The order of the low levels of BHeH⁶⁺ (line with spacings R and 2R, R = 1 bohr)

Two electrons move in the continuum around fixed nuclei: He, H and B lie on a line in that order, with spacings R and 2R, where R = 1. In atomic units Ĥ = h₁ + h₂ + 1/r₁₂, with h = −∇²/2 − 2/r_He − 1/r_H − 5/r_B. Energies omit the nuclear repulsion, 2/1 + 5/2 + 10/3 ≈ 7.833. The point group is C∞v, of whose rotations about the z axis only multiples of 45° are used to sort the states. Levels are numbered 1¹Σ⁺, 2¹Σ⁺, … in each sector. How much of their order can be proved?

Bounds are rounded outwards (lower ones down, upper ones up). Gaps come from the printed numbers.

The states of h below −1.99 are counted by the eigenvalues above 1 of its Birman–Schwinger kernel. Expanding that in 1518 Sturmians, with a bound on the rest, shows that eigenvalue number 19 is at most 0.953, so there are only 18: 8×σ + 4×π + δ. Gaussian orbitals |i⟩ approximate those, and 7×σ + 3×π + δ more allow for correlation. Bounds on their residuals prove h ≥ Σ eᵢ|i⟩⟨i| − 1.99(1 − P), where P projects on all 33. These are the main ones used below, with their radius about the centre of charge, their mean inverse distance from each kind of centre (which shows where they sit) and their e:

orbital | √⟨r²⟩ | ⟨1/r_He⟩ | ⟨1/r_H⟩ | ⟨1/r_B⟩ | e
1σ | 1.05 | 0.33 | 0.50 | 5.00 | −13.669
2σ | 1.53 | 1.28 | 1.26 | 0.61 | −5.013
3σ | 1.51 | 1.11 | 0.81 | 0.93 | −4.505
1π | 1.41 | 0.34 | 0.50 | 1.25 | −4.268
4σ | 1.9 | 0.28 | 0.39 | 1.28 | −4.063
5σ | 1.7 | 1.04 | 1.13 | 0.69 | −3.137
2π | 1.9 | 0.59 | 0.73 | 0.53 | −2.911
6σ | 2.3 | 0.44 | 0.54 | 0.53 | −2.515

Without repulsion a configuration has its bare energy, the sum of its e. A state with an electron outside P is only known to lie above −13.669 − 1.99 = −15.659, a ceiling on every bound from these orbitals. Bazley's projection restores part of the repulsion: by Cauchy–Schwarz, 1/r₁₂ is at least the operator that is (Q r₁₂ Q)⁻¹ on a set Q of configurations and 0 elsewhere, so that replacement lowers every level. Here Q holds all 1089 products, and the true Ĥ in the same space gives upper bounds (23 s). Each gap is relative to the level's distance below the one-electron ion at −13.667.

level | leading configuration (uncertified) | its bare energy | lower | upper | gap
1¹Σ⁺ | (1σ)² 98% | −13.669 − 13.669 = −27.338 | −24.574 | −24.357 | 2.0%
1³Σ⁺ | 1σ 2σ 89% | −13.669 − 5.013 = −18.682 | −18.210 | −18.206 | 0.088%
2¹Σ⁺ | 1σ 2σ 88% | −13.669 − 5.013 = −18.682 | −18.206 | −18.201 | 0.11%
2³Σ⁺ | 1σ 3σ 84% | −13.669 − 4.505 = −18.174 | −17.372 | −17.363 | 0.24%
3¹Σ⁺ | 1σ 3σ 79% | −13.669 − 4.505 = −18.174 | −17.294 | −17.268 | 0.72%
1³Π | 1σ 1π 95% | −13.669 − 4.268 = −17.937 | −16.896 | −16.884 | 0.37%
1¹Π | 1σ 1π 91% | −13.669 − 4.268 = −17.937 | −16.816 | −16.789 | 0.86%
3³Σ⁺ | 1σ 4σ 95% | −13.669 − 4.063 = −17.732 | −16.753 | −16.742 | 0.36%
4¹Σ⁺ | 1σ 4σ 92% | −13.669 − 4.063 = −17.732 | −16.638 | −16.603 | 1.2%
4³Σ⁺ | 1σ 5σ 92% | −13.669 − 3.137 = −16.806 | −16.185 | −16.148 | 1.5%
5¹Σ⁺ | 1σ 5σ 86% | −13.669 − 3.137 = −16.806 | −16.132 | −16.078 | 2.2%
2³Π | 1σ 2π 92% | −13.669 − 2.911 = −16.580 | −16.094 | −16.077 | 0.71%
2¹Π | 1σ 2π 89% | −13.669 − 2.911 = −16.580 | −16.079 | −16.058 | 0.88%
5³Σ⁺ | 1σ 6σ 88% | −13.669 − 2.515 = −16.184 | −15.744 | −15.729 | 0.73%

The same calculation puts every other level at −15.726 or above, so exactly 5·1 + 2·2 + 5·3 + 2·6 = 36 states lie lower, counting each level's spin and spatial degeneracy. The proved order is 1¹Σ⁺ < {1³Σ⁺, 2¹Σ⁺} < 2³Σ⁺ < 3¹Σ⁺ < 1³Π < 1¹Π < 3³Σ⁺ < 4¹Σ⁺ < 4³Σ⁺ < {5¹Σ⁺, 2³Π, 2¹Π} < 5³Σ⁺, with overlapping enclosures in braces.

Separate Temple–Lehmann bounds with correlated Gaussians, listed only where they beat Bazley's and at least halve the gap, narrow 1¹Σ⁺ to [−24.36661409, −24.36660416], 1³Σ⁺ to [−18.207485, −18.207162], 3¹Σ⁺ to [−17.2756, −17.2705], 1³Π to [−16.886343, −16.885553] and 4¹Σ⁺ to [−16.6158, −16.6071]. That sharpens the order to 1¹Σ⁺ < 1³Σ⁺ < 2¹Σ⁺ < 2³Σ⁺ < 3¹Σ⁺ < 1³Π < 1¹Π < 3³Σ⁺ < 4¹Σ⁺ < 4³Σ⁺ < {5¹Σ⁺, 2³Π, 2¹Π} < 5³Σ⁺.

Where one configuration makes up at least half of both a triplet and a singlet of the same symmetry, the best of these enclosures test Hund's rule. The means are those of the pure configuration in each spin:

configuration | levels | ⟨r₁₂⟩ | ⟨1/r₁₂⟩ | singlet − triplet | lower level
1σ 2σ | 1³Σ⁺, 2¹Σ⁺ | 2.18, 2.17 | 0.571, 0.612 | [0.001162, 0.006485] | triplet
1σ 3σ | 2³Σ⁺, 3¹Σ⁺ | 1.83, 1.80 | 0.799, 0.927 | [0.0874, 0.1015] | triplet
1σ 1π | 1³Π, 1¹Π | 1.08, 1.02 | 1.13, 1.30 | [0.069553, 0.097343] | triplet
1σ 4σ | 3³Σ⁺, 4¹Σ⁺ | 1.15, 1.12 | 1.04, 1.25 | [0.1262, 0.1459] | triplet
1σ 5σ | 4³Σ⁺, 5¹Σ⁺ | 2.18, 2.17 | 0.625, 0.691 | [0.016, 0.107] | triplet
1σ 2π | 2³Π, 2¹Π | 2.31, 2.31 | 0.519, 0.538 | [−0.002, 0.036] | undecided